Five spins coupled to two boson modes

X and Z are Pauli matrices, a string is a product of them, and a₁ and a₂ annihilate bosons. Enclose the lowest eigenvalue E₀ of
  (a) H = −2Z₁Z₂ − 3X₁ − 3X₂ − 4X₃ − 3X₄ − 4X₅ + 2a₁†a₁ + (a₁ + a₁†)(2Z₁ + Z₂ + Z₃ + 2Z₅) + a₂†a₂ + (a₂ + a₂†)(Z₄ − Z₅)
  (b) H = −Z₁Z₂ − 4X₁ − 3X₂ − X₃ − 2X₄ − 3X₅ + a₁†a₁ + (a₁ + a₁†)(Z₁ + Z₂ + Z₃ + 2Z₅) + 4a₂†a₂ + (a₂ + a₂†)(−Z₄ − Z₅)
  (c) H = −2Z₁Z₂ − 2X₁ − 3X₂ − 3X₃ − X₄ − 2X₅ + a₁†a₁ + (a₁ + a₁†)(Z₁ + Z₂ + 2Z₃ + 2Z₅) + 4a₂†a₂ + (a₂ + a₂†)(−Z₄ − Z₅)

Bounds are rounded outwards (lower ones down, upper ones up). Percentages come from the rounded numbers as printed.

(a) A mode of frequency ω that couples to a spin operator Q has ωa†a + (a + a†)Q = ω(a + Q/ω)†(a + Q/ω) − Q²/ω. The first term is nonnegative, and is dropped. Here Q²/ω is
  (2Z₁ + Z₂ + Z₃ + 2Z₅)²/2 = 5 + 2Z₁Z₂ + 2Z₁Z₃ + 4Z₁Z₅ + Z₂Z₃ + 2Z₂Z₅ + 2Z₃Z₅, for a₁
  (Z₄ − Z₅)²/1 = 2 − 2Z₄Z₅, for a₂
so H ≥ −7 + K, with K = −4Z₁Z₂ − 3X₁ − 3X₂ − 4X₃ − 3X₄ − 4X₅ − 2Z₁Z₃ − 4Z₁Z₅ − Z₂Z₃ − 2Z₂Z₅ − 2Z₃Z₅ + 2Z₄Z₅. On any set of mutually anticommuting strings P, Σ⟨P⟩² ≤ 1, because the operator Σ⟨P⟩P has the mean Σ⟨P⟩² and squares to that same number. These inequalities can be added with weights. The weighted sets
  6 × {Z₁Z₂, X₁}
  2 × {Z₁Z₂, X₂}
  4 × {X₃, Z₁Z₃}
  1 × {X₂, Z₂Z₃}
  1 × {X₃, Z₂Z₃}
  8 × {X₅, Z₁Z₅}
  3 × {X₂, Z₂Z₅}
  1 × {X₅, Z₂Z₅}
  4 × {X₃, Z₃Z₅}
  5 × {X₄, Z₄Z₅}
add up to 8⟨Z₁Z₂⟩² + 6⟨X₁⟩² + 6⟨X₂⟩² + 9⟨X₃⟩² + 5⟨X₄⟩² + 9⟨X₅⟩² + 4⟨Z₁Z₃⟩² + 8⟨Z₁Z₅⟩² + 2⟨Z₂Z₃⟩² + 4⟨Z₂Z₅⟩² + 4⟨Z₃Z₅⟩² + 5⟨Z₄Z₅⟩² ≤ 35. By Cauchy–Schwarz, with each squared coupling divided by its coefficient in that sum,
  ⟨K⟩² ≤ 35·(16/8 + 9/6 + 9/6 + 16/9 + 9/5 + 16/9 + 4/4 + 16/8 + 1/2 + 4/4 + 4/4 + 4/5) = 10493/18,
so E₀ ≥ −31.1443.

For an upper bound, give the spins (⟨Z⟩, ⟨X⟩) = (0.96, 0.28), (0.96, 0.28), (0.8, 0.6), (−0.8, 0.6), (0.96, 0.28), so that ⟨Q⟩ is 5.6 for a₁ and −1.76 for a₂. A coherent state with a = −⟨Q⟩/ω adds −⟨Q⟩²/ω, and ⟨H⟩ = −2·0.96·0.96 − 3·0.28 − 3·0.28 − 4·0.6 − 3·0.6 − 4·0.28 − 0.5·31.36 − 3.0976 = −27.6208.

Hence −31.1443 ≤ E₀ ≤ −27.6208, a gap of 13% of the trial energy's depth below the mean over all spin states with no bosons (at 0).

(b) Here Q²/ω is
  (Z₁ + Z₂ + Z₃ + 2Z₅)²/1 = 7 + 2Z₁Z₂ + 2Z₁Z₃ + 4Z₁Z₅ + 2Z₂Z₃ + 4Z₂Z₅ + 4Z₃Z₅, for a₁
  (−Z₄ − Z₅)²/4 = 1/2 + (1/2)Z₄Z₅, for a₂
so H ≥ −15/2 + K, with K = −3Z₁Z₂ − 4X₁ − 3X₂ − X₃ − 2X₄ − 3X₅ − 2Z₁Z₃ − 4Z₁Z₅ − 2Z₂Z₃ − 4Z₂Z₅ − 4Z₃Z₅ − (1/2)Z₄Z₅. The weighted sets
  3 × {Z₁Z₂, X₁}
  2 × {X₁, Z₁Z₃}
  2 × {X₂, Z₂Z₃}
  2 × {X₁, Z₁Z₅}
  2 × {X₅, Z₁Z₅}
  3 × {X₂, Z₂Z₅}
  1 × {X₅, Z₂Z₅}
  2 × {X₃, Z₃Z₅}
  2 × {X₅, Z₃Z₅}
  2 × {X₄, Z₄Z₅}
add up to 3⟨Z₁Z₂⟩² + 7⟨X₁⟩² + 5⟨X₂⟩² + 2⟨X₃⟩² + 2⟨X₄⟩² + 5⟨X₅⟩² + 2⟨Z₁Z₃⟩² + 4⟨Z₁Z₅⟩² + 2⟨Z₂Z₃⟩² + 4⟨Z₂Z₅⟩² + 4⟨Z₃Z₅⟩² + 2⟨Z₄Z₅⟩² ≤ 21. By Cauchy–Schwarz,
  ⟨K⟩² ≤ 21·(9/3 + 16/7 + 9/5 + 1/2 + 4/2 + 9/5 + 4/2 + 16/4 + 4/2 + 16/4 + 16/4 + (1/4)/2) = 23109/40,
so E₀ ≥ −31.5360.

For an upper bound, give the spins (⟨Z⟩, ⟨X⟩) = (−0.96, 0.28), (−0.96, 0.28), (−1, 0), (−0.28, 0.96), (−0.96, 0.28), so that ⟨Q⟩ is −4.84 for a₁ and 1.24 for a₂. Then ⟨H⟩ = −(−0.96)·(−0.96) − 4·0.28 − 3·0.28 − 2·0.96 − 3·0.28 − 23.4256 − 0.25·1.5376 = −29.4516.

Hence −31.5360 ≤ E₀ ≤ −29.4516, a gap of 7.1% of the trial energy's depth below the mean over all spin states with no bosons (at 0).

(c) Here Q²/ω is
  (Z₁ + Z₂ + 2Z₃ + 2Z₅)²/1 = 10 + 2Z₁Z₂ + 4Z₁Z₃ + 4Z₁Z₅ + 4Z₂Z₃ + 4Z₂Z₅ + 8Z₃Z₅, for a₁
  (−Z₄ − Z₅)²/4 = 1/2 + (1/2)Z₄Z₅, for a₂
so H ≥ −21/2 + K, with K = −4Z₁Z₂ − 2X₁ − 3X₂ − 3X₃ − X₄ − 2X₅ − 4Z₁Z₃ − 4Z₁Z₅ − 4Z₂Z₃ − 4Z₂Z₅ − 8Z₃Z₅ − (1/2)Z₄Z₅. The weighted sets
  4 × {Z₁Z₂, X₁}
  2 × {X₁, Z₁Z₃}
  2 × {X₃, Z₁Z₃}
  4 × {X₂, Z₂Z₃}
  4 × {X₅, Z₁Z₅}
  4 × {X₂, Z₂Z₅}
  6 × {X₃, Z₃Z₅}
  2 × {X₅, Z₃Z₅}
  1 × {X₄, Z₄Z₅}
add up to 4⟨Z₁Z₂⟩² + 6⟨X₁⟩² + 8⟨X₂⟩² + 8⟨X₃⟩² + ⟨X₄⟩² + 6⟨X₅⟩² + 4⟨Z₁Z₃⟩² + 4⟨Z₁Z₅⟩² + 4⟨Z₂Z₃⟩² + 4⟨Z₂Z₅⟩² + 8⟨Z₃Z₅⟩² + ⟨Z₄Z₅⟩² ≤ 29. By Cauchy–Schwarz,
  ⟨K⟩² ≤ 29·(16/4 + 4/6 + 9/8 + 9/8 + 1 + 4/6 + 16/4 + 16/4 + 16/4 + 16/4 + 64/8 + (1/4)/1) = 5713/6,
so E₀ ≥ −41.3572.

For an upper bound, give the spins (⟨Z⟩, ⟨X⟩) = (−0.96, 0.28), (−0.96, 0.28), (−1, 0), (−0.6, 0.8), (−1, 0), so that ⟨Q⟩ is −5.92 for a₁ and 1.6 for a₂. Then ⟨H⟩ = −2·(−0.96)·(−0.96) − 2·0.28 − 3·0.28 − 0.8 − 35.0464 − 0.25·2.56 = −39.7296.

Hence −41.3572 ≤ E₀ ≤ −39.7296, a gap of 4.1% of the trial energy's depth below the mean over all spin states with no bosons (at 0).